Building a superpotential for the Deutsch potential, one function at a time

In the continuum in three dimensions, H = −½∇² + V(r) in atomic units, with V(r) = −(1 − e^(−0.25r))/r. Bound the lowest level E with ℓ = 0 and with ℓ = 1 by factorizing H. Errors are relative to the binding energy.

Bounds are rounded outwards (lower ones down, upper ones up). Errors come from the printed numbers, unless stated otherwise.

For ℓ = 0 and any φ(r), let A = d/dr − 1/r + φ. On reduced radial functions H = ½A†A + L, where L = V + ½(φ′ + 2φ/r − φ²), so E ≥ inf L (Barta), as A†A ≥ 0. If the solution of Au = 0 has a finite norm and energy, it gives the upper bound ⟨L⟩. Maximizing inf L is a convex problem. Of 27 candidate terms, each step adds the one that does best and can be rounded and proved in interval arithmetic, with near ties going to the shorter formula. A few of the others, picked by rank, are compared with it, using unrounded and uncertified optima. The tables give each step's bounds, L at a few radii, and the time to round and prove the lower bound. Errors are measured from the middle of the node count's interval.

1. Alone, r e^(−0.1r) leaves an error of 5.0%. Using r/√(25 + r²) instead would make it 2.3 times as large, and using r/(25 + r²) instead would make it 2.4 times as large. With φ = 0.09r e^(−0.1r), L = −1/r + 0.135e^(−0.1r) − 0.0045r e^(−0.1r) − 0.00405r²e^(−0.2r) + e^(−0.25r)/r ≥ −0.116, tightest at r ≈ 7.8.
2. Adding r e^(−0.01r²) removes 82% of the error. That gain would be 89% as large with r e^(−r), 84% with 1/√r and 82% with r/√(1 + r²). With φ = 0.123r e^(−0.1r) − 0.03r e^(−0.01r²), L = −1/r − 0.045e^(−0.01r²) + 0.0003r²e^(−0.01r²) + 0.1845e^(−0.1r) − 0.00615r e^(−0.1r) − 0.00045r²e^(−0.02r²) + 0.00369r²e^(−0.01r(10 + r)) − 0.0075645r²e^(−0.2r) + e^(−0.25r)/r ≥ −0.11149, tightest at r ≈ 5.3.
3. Adding r e^(−0.04r²) removes 25% of the error. That gain would be 95% as large with r/(25 + r²), 1.5% with 1/r and under 1% with a constant. With φ = 0.124r e^(−0.1r) − 0.0306r e^(−0.01r²) − 0.0008r e^(−0.04r²), φ′ = 0.0124(10 − r)e^(−0.1r) + 0.000612(r² − 50)e^(−0.01r²) + 0.000032(2r² − 25)e^(−0.04r²) and L ≥ −0.11125, tightest at r ≈ 5.1 and 12.
4. Adding r e^(−r) removes 84% of the error. That gain would be 99% as large with 1/(1 + r). With φ = 0.116r e^(−0.1r) − 0.02393r e^(−0.01r²) − 0.00333r e^(−0.04r²) + 0.0043r e^(−r), φ′ = 0.0116(10 − r)e^(−0.1r) + 0.0004786(r² − 50)e^(−0.01r²) + 0.0001332(2r² − 25)e^(−0.04r²) + 0.0043(1 − r)e^(−r) and L ≥ −0.11064, tightest at r ≈ 3.6 and 8.5.
5. Adding r/√(25 + r²) removes 41% of the error. That gain would be 88% as large with r/(100 + r²). With φ = 0.08r e^(−0.1r) − 0.0208r e^(−0.01r²) − 0.0039r e^(−0.04r²) + 0.014r e^(−r) + 0.1389r/√(25 + r²), φ′ = 0.008(10 − r)e^(−0.1r) + 0.000416(r² − 50)e^(−0.01r²) + 0.000156(2r² − 25)e^(−0.04r²) + 0.014(1 − r)e^(−r) + 3.4725/(25 + r²)^(3/2) and L ≥ −0.110593, tightest at r ≈ 5.2 and 9.9.

A validated node count gives −0.11052413 < E < −0.11052412.
step | lower | error | upper | error | L(0.8) | L(2.8) | L(5) | L(8) | L(10) | time
1 | −0.116 | 5.0% | u ∉ L² | – | −0.1075 | −0.1054 | −0.1117 | −0.1159 | −0.1135 | 20 ms
2 | −0.11149 | 0.87% | u ∉ L² | – | −0.10758 | −0.10947 | −0.11147 | −0.11069 | −0.11059 | 50 ms
3 | −0.11125 | 0.66% | u ∉ L² | – | −0.10825 | −0.10973 | −0.11124 | −0.11058 | −0.11075 | 90 ms
4 | −0.11064 | 0.10% | u ∉ L² | – | −0.11057 | −0.11062 | −0.11060 | −0.11062 | −0.11052 | 0.1 s
5 | −0.110593 | 0.062% | −0.1105211 | 0.0027% | −0.109726 | −0.110525 | −0.110590 | −0.110564 | −0.110592 | 0.1 s

Refitting without one term multiplies the final unrounded error by 4.0 (r e^(−0.1r)), 10 (r e^(−0.01r²)), 11 (r e^(−0.04r²)), 3.2 (r e^(−r)) and 1.7 (r/√(25 + r²)). At step 5 the dual optimum (uncertified), the lowest-energy distribution that these terms can't rule out, puts probabilities 0.186, 0.588 and 0.226 at r ≈ 1.85, 4.88 and 9.68. Its ⟨r⟩ ≈ 5.40 and ⟨V⟩ ≈ −0.143 compare with the true 5.39 and −0.143.

For ℓ = 1, L = V + ½(φ′ + 4φ/r − φ²).

1. Alone, r e^(−0.1r) leaves an error of 5.3%. Using r/√(25 + r²) instead would make it 1.4 times as large, and using a constant instead would make it 1.9 times as large. With φ = 0.071r e^(−0.1r), L = −1/r + 0.1775e^(−0.1r) − 0.00355r e^(−0.1r) − 0.0025205r²e^(−0.2r) + e^(−0.25r)/r ≥ −0.074, tightest at r ≈ 9.0.
2. Adding r e^(−0.01r²) removes 82% of the error. That gain would be 11% as large with r/√(400 + r²). With φ = 0.099r e^(−0.1r) − 0.0234r e^(−0.01r²), L = −1/r − 0.0585e^(−0.01r²) + 0.000234r²e^(−0.01r²) + 0.2475e^(−0.1r) − 0.00495r e^(−0.1r) − 0.00027378r²e^(−0.02r²) + 0.0023166r²e^(−0.01r(10 + r)) − 0.0049005r²e^(−0.2r) + e^(−0.25r)/r ≥ −0.07093, tightest at r ≈ 6.4 and 13.
3. Adding r/√(400 + r²) removes 25% of the error. That gain would be 92% as large with r e^(−0.05r). With φ = 0.087r e^(−0.1r) − 0.0178r e^(−0.01r²) + 0.05r/√(400 + r²), φ′ = 0.0087(10 − r)e^(−0.1r) + 0.000356(r² − 50)e^(−0.01r²) + 20/(400 + r²)^(3/2) and L ≥ −0.07076, tightest at r ≈ 0, 6.4 and 12.

A validated node count gives −0.070243 < E < −0.070242.
step | lower | error | upper | error | L(2) | L(5.5) | L(8.7) | L(13) | L(20) | time
1 | −0.074 | 5.3% | u ∉ L² | – | −0.0640 | −0.0701 | −0.0739 | −0.0698 | −0.0537 | 10 ms
2 | −0.07093 | 0.98% | u ∉ L² | – | −0.06437 | −0.07075 | −0.07057 | −0.07092 | −0.06257 | 30 ms
3 | −0.07076 | 0.74% | −0.07001 | 0.33% | −0.06806 | −0.07067 | −0.07058 | −0.07067 | −0.06247 | 90 ms

At step 2 the dual optimum (uncertified), the lowest-energy distribution that these terms can't rule out, puts probabilities 0.62 and 0.38 at r ≈ 6.53 and 12.9. Its ⟨r⟩ ≈ 8.95 and ⟨V⟩ ≈ −0.105 compare with the true 9.09 and −0.105.

These factorizations alone put the excitation energy between 0.03976 and 0.04059.